The 1sσ level of ClNa²⁷⁺ at R = 0.4 bohr

An electron in ℝ³ has H = −½Δ − 17/r_A − 11/r_B in atomic units, with A and B fixed 0.4 apart. In ξ = (r_A+r_B)/0.4 and η = (r_B−r_A)/0.4, 1sσ has axial angular momentum m = 0, no node in ξ and no node in η. We enclose the 1sσ eigenvalue E.

Bounds are rounded outwards (lower ones down, upper ones up). Gaps and percentages come from the printed numbers, unless stated otherwise.

At R = 0 the level is the 1s state of charge 28, at −392. At large R, 1sσ becomes A's n = 1 parabolic state with n₁ = 0, n₂ = 0, at −289/2. The multipole series −289/2 − 11/R estimates −172.00, without proof.

With E = −(25/2)p², 2r_Ar_B(H−E) splits into
X = −∂(ξ²−1)∂ + p²(ξ²−1) − 11.2ξ on ξ > 1 and Y = −∂(1−η²)∂ + p²(1−η²) − 2.4η on |η| < 1.
Let α be X's lowest eigenvalue, and β Y's lowest. Both grow with p, and they cancel at the p of 1sσ. So any p and λ with α ≥ λ ≥ −β prove E ≥ −(25/2)p², and the reverse inequalities prove the reverse.

For a lower bound take p = 3.73 and λ = −4.28, and put ν = 11.2/2p = 560/373 and x = 7.46(ξ−1). Expand in Laguerre functions, f = e^(−x/2) Σ cₖLₖ(x). X is the diagonal 14.92(k+1/2) − ν(ν−1) − 11.2, plus D†D with D = x d/dx + x/2 − 187/373. D†D is a sum of squares that link neighbouring k. Dropping the squares that reach k ≥ 2 can only lower X + 4.28. It leaves a diagonal tail ≥ 29.6 and this form, exact in the proof and rounded here:
−0.2127c₀² + 14.71c₁² + (0.5013c₀ + c₁)².
Gaussian elimination, here and below on the exact form, gives the pivots 0.0387 (c₀), 9.21 (c₁). Each negative one counts an eigenvalue under λ, and with no negative pivot, α ≥ −4.28.

On series Σ (2l+1)uₗPₗ(η) of Legendre polynomials, Y − 4.28 has the form Σ [(2l+1)(l²+l−6.68)uₗ² + 2.4(l+1)(uₗ−uₗ₊₁)² + 13.9129(l+1)(l+2)(uₗ−uₗ₊₂)²/(2l+3)]. Dropping the squares that reach l ≥ 6 leaves a tail ≥ 35.32 and this symmetric 6×6 band matrix:
l | diagonal | to l+1 | to l+2 | pivot
0 | 4.995 | −2.4 | −9.275 | 5.00
1 | 9.855 | −4.8 | −16.70 | 8.70
2 | 41.73 | −7.2 | −23.85 | 14.7
3 | 101.7 | −9.6 | −30.92 | 27.1
4 | 165.3 | −12 | – | 33.6
5 | 299.4 | – | – | 121
With no negative pivot, β ≥ 4.28 and E ≥ −(25/2)(3.73)² ≥ −174.0.

For an upper bound keep every square, but set the coefficients with k ≥ 2 or l ≥ 6 to zero, which can only raise α and β. At p = 3.7, λ = −4.3 and ν = 56/37, X + 4.3 gives
−0.2772c₀² + 14.52c₁² + (0.5135c₀ + c₁)² + (−0.4865c₁)²,
which is about −0.014 at (c₀, c₁) = (1, 0), so α < −4.3. Y − 4.3 gives Σ [(2l+1)(l²+l−6.7)uₗ² + 2.4(l+1)(uₗ−uₗ₊₁)² + 13.69(l+1)(l+2)(uₗ−uₗ₊₂)²/(2l+3)], which is about −31 at (u₀, u₁, u₂, u₃, u₄, u₅) = (50, 34, 18, 7, 2, 1). So β < 4.3 and E < −171.1.

Keeping N Laguerre and L Legendre terms, and tuning p, gives these bounds on E. The spreads are the distances between the two bounds on α, and on β, at the true p.
N | L | α spread | β spread | lower | upper | gap/(−E) | time
0 | 0 | – | – | −567 | none | – | 5 ms
2 | 2 | 0.0003 | 8 | −474 | −135 | 197% | 7 ms
2 | 4 | 0.0003 | 2 | −221 | −168 | 31% | 6 ms
2 | 6 | 0.0003 | 0.04 | −172.98 | −172.10 | 0.51% | 7 ms
2 | 8 | 0.0003 | 0.0002 | −172.165 | −172.154 | 0.0064% | 7 ms
3 | 10 | 2×10⁻⁶ | 6×10⁻⁷ | −172.155016 | −172.154963 | 3.1×10⁻⁵% | 7 ms
4 | 12 | 3×10⁻⁸ | 6×10⁻¹⁰ | −172.15497066 | −172.15496997 | 4.0×10⁻⁷% | 7 ms
The first row, with no squares, solves 2p + 5.6/p − 31.36/p² = 13.6. With long cuts but one whole group of squares omitted, the bound is −443 without p²(1−η²) (157% too low), −181.9 without 2.4(1−η) (5.7% too low) and −177.0 without D†D (2.8% too low). The estimate −172.00 was 0.090% too high.

Uncertified, the eigenfunctions of X and Y for 1sσ have ⟨ξ⟩ = 1.144, ⟨ξ²⟩ = 1.328, ⟨η⟩ = 0.847 and ⟨η²⟩ = 0.742. So ⟨1/r_A⟩ = 5(1.144 + 0.847)/(1.328 − 0.742) = 17.0, ⟨1/r_B⟩ = 5(1.144 − 0.847)/(1.328 − 0.742) = 2.53. Their unrounded values give ⟨−½Δ⟩ = 144 and, by the virial theorem, dE/dR = 71.

Changing the number of ξ nodes from 0, cuts that reach a gap of 0.01% before rounding give:
level | ξ, η nodes | p | N | L | E
1sσ | 0, 0 | 3.7 | 2 | 8 | [−172.17, −172.15]
2sσ | 1, 0 | 2.1 | 4 | 6 | [−55.354, −55.350]
3sσ | 2, 0 | 1.5 | 5 | 6 | [−28.626, −28.625]
4sσ | 3, 0 | 1.2 | 6 | 5 | [−17.634, −17.633]
5sσ | 4, 0 | 0.98 | 10 | 5 | [−11.975, −11.974]
Written as −784/(2(n−δ)²), their midpoints have the quantum defects δ ≈ −0.509, −0.661, −0.701, −0.715 and −0.722.